Contact forces on a line: energy bounds for ABCD with masses 1 : 1 : 6 : 1

Particles on a continuous line, at zero total momentum, have H = Σpᵢ²/2mᵢ − Σgᵢⱼ δ(xᵢ − xⱼ), with ħ = 1, masses m_A = 1, m_B = 1, m_C = 6 and m_D = 1, and couplings g_AB = 2, g_AC = 3, g_AD = 1, g_BC = 0, g_BD = 2 and g_CD = 4. Bound the bottom E of the spectrum of ABCD, and test its stability.

Bounds given as decimals are rounded outwards (lower ones down, upper ones up), and decimal values of ε down. Percentages come from the printed numbers.

Pairs. If the kinetic energy is shared out as Σaᵢⱼpᵢⱼ², with pᵢⱼ conjugate to xᵢ − xⱼ, each attractive pair contributes at least −g²/4a. With μ the reduced mass, the naive a = 1/(6μ) drops the pairs' overall motion, and Hall and Post's a = (mᵢ + mⱼ)/(2μΣm) does not. Their optimized version also mixes spectators' momenta into each pᵢⱼ (particles are numbered alphabetically). Percentages are gaps to the best upper bound, relative to its size.
The attractive pairs AB, AC, AD, BD and CD get a = (1/3, 7/36, 1/3, 1/3, 7/36) and E ≥ −3 − 81/7 − 3/4 − 3 − 144/7 = −1089/28 (137%), or a = (2/9, 49/108, 2/9, 2/9, 49/108) and E ≥ −9/2 − 243/49 − 9/8 − 9/2 − 432/49 ≥ −23.91 (46%). With p₁₂ = (p₁ − p₂)/2 + (49/244)p₃ + (41/244)p₄, p₁₃ = (p₁ − p₃)/2 − (11/51)p₂ − (13/34)p₄, p₁₄ = (p₁ − p₄)/2 − (5/152)p₂ − (7/76)p₃, p₂₄ = (p₂ − p₄)/2 − (23/117)p₁ − (7/26)p₃ and p₃₄ = (p₃ − p₄)/2 + (25/74)p₁ + (17/74)p₂, the shares can be a = (0.48734, 0.46077, 0.17913, 0.45196, 0.52255), rounded down, and E ≥ −18.20 (11%).

Orderings. Cut space into the orderings of the particles, and split each contact's g into shares y and y′ for the two orderings that meet there. In one ordering, give the particles numbers u that step up by y from left to right. Completing the squares |∂ᵢΨ + 2mᵢuᵢΨ|², with Σmu shifted to 0, absorbs those shares and leaves the energy ε = −2[Σmu² − (Σmu)²/Σm], so E ≥ min ε. One choice is y = g/2. Another is Barta's, 2mᵢuᵢ = −∂ᵢ ln ψ for ψ = exp(−Σκᵢⱼ|xᵢ − xⱼ|) with κ = μg, and then ε is ψ's local energy. Mirror images are counted together.
Here κ = 1 (AB), 18/7 (AC), 1/2 (AD), 0 (BC), 1 (BD) and 24/7 (CD).
ordering | ε for y = g/2 | 2mu from ψ | its ε
ABCD | −88/9 | −57/14, 0, −6/7, 69/14 | −20.50
ABDC | −40 | −57/14, 0, −27/14, 6 | −13.15
ACBD | −58/9 | −57/14, −6/7, 0, 69/14 | −20.50
ACDB | −250/9 | −57/14, −6/7, 41/14, 2 | −14.64
ADBC | −46/9 | −57/14, −55/14, 2, 6 | −21.01
ADCB | −16 | −57/14, −55/14, 6, 2 | −21.01
BACD | −217/9 | −2, −29/14, −6/7, 69/14 | −16.36
BADC | −277/9 | −2, −29/14, −27/14, 6 | −9.01
BCAD | −88/9 | −2, −6, 43/14, 69/14 | −21.87
BDAC | −190/9 | −2, −41/14, −15/14, 6 | −9.87
CABD | −29 | −6, 15/14, 0, 69/14 | −15.72
CBAD | −46/9 | −6, −2, 43/14, 69/14 | −21.87
Halving is limited by ABDC, where u = (0, 1, 2, 4) and E ≥ −2[101 − 27²/9] = −40 (144%). Barta's choice is limited by BCAD, and gives E ≥ −21.87 (33%).

Best shares. Maximizing min ε, with y + y′ ≥ g at each contact, is a convex problem, whose solution is rounded here. The last column compares its multipliers with the orderings' probabilities in the best one-term trial state, each rounded so that they add up to 1.
ordering | y | ε | probability
ABCD | 1.84, −0.02, 2.24 | −16.62 | 0.099 / 0.089
ABDC | 1.6, −0.63, 1.76 | −16.64 | 0.058 / 0.061
ACBD | 1.76, 0.02, 2.28 | −16.71 | 0.086 / 0.076
ACDB | 1.66, 1.85, −0.28 | −16.60 | 0.139 / 0.145
ADBC | 0.16, 2.63, −0.5 | −16.65 | 0.042 / 0.037
ADCB | 0.13, 2.15, 0.5 | −16.71 | 0.119 / 0.103
BACD | 0.16, 1.28, 2.16 | −16.69 | 0.135 / 0.144
BADC | 0.4, 0.08, 1.84 | −16.70 | 0.074 / 0.099
BCAD | 0.5, 1.72, 0.87 | −16.61 | 0.101 / 0.087
BDAC | 0.03, 0.92, 1.34 | −16.59 | 0.066 / 0.084
CABD | 1.24, −0.24, 1.97 | −16.69 | 0.045 / 0.044
CBAD | −0.5, 2.24, 0.84 | −16.63 | 0.036 / 0.031
So E ≥ −16.71, and with six decimals in y, E ≥ −16.66 (1.6%, 0.09 s).

Upper bounds. The state exp(−Σ c × gap between neighbours) is continuous if each rate c depends only on the two groups that the gap separates, and an ordering then has weight Π1/c, as does its mirror image.
Barta's ψ has c = 57/14 (A|BCD), 2 (B|ACD), 6 (C|ABD), 69/14 (D|ABC), 57/14 (AB|CD), 69/14 (AC|BD) and 8 (AD|BC), and the weighted mean of its unrounded ε gives E ≤ −15.99. Rates (3.9, 2.4, 6.7, 4.6, 4.6, 5.4, 7.6) give −16.32, and a sum of six such terms gives −16.40 (2.6 s).

Result. The same method bounds the fragments, whose energies are the break-up thresholds. For the whole cluster, −16.66 ≤ E ≤ −16.40. The thresholds obey E(ACD) ≥ −12.44, E(BCD) ≥ −8.42, E(CD) + E(AB) ≥ −7.86 and E(ABC) ≥ −5.34, and the rest are no lower than the last, so ABCD is stable by at least 3.9.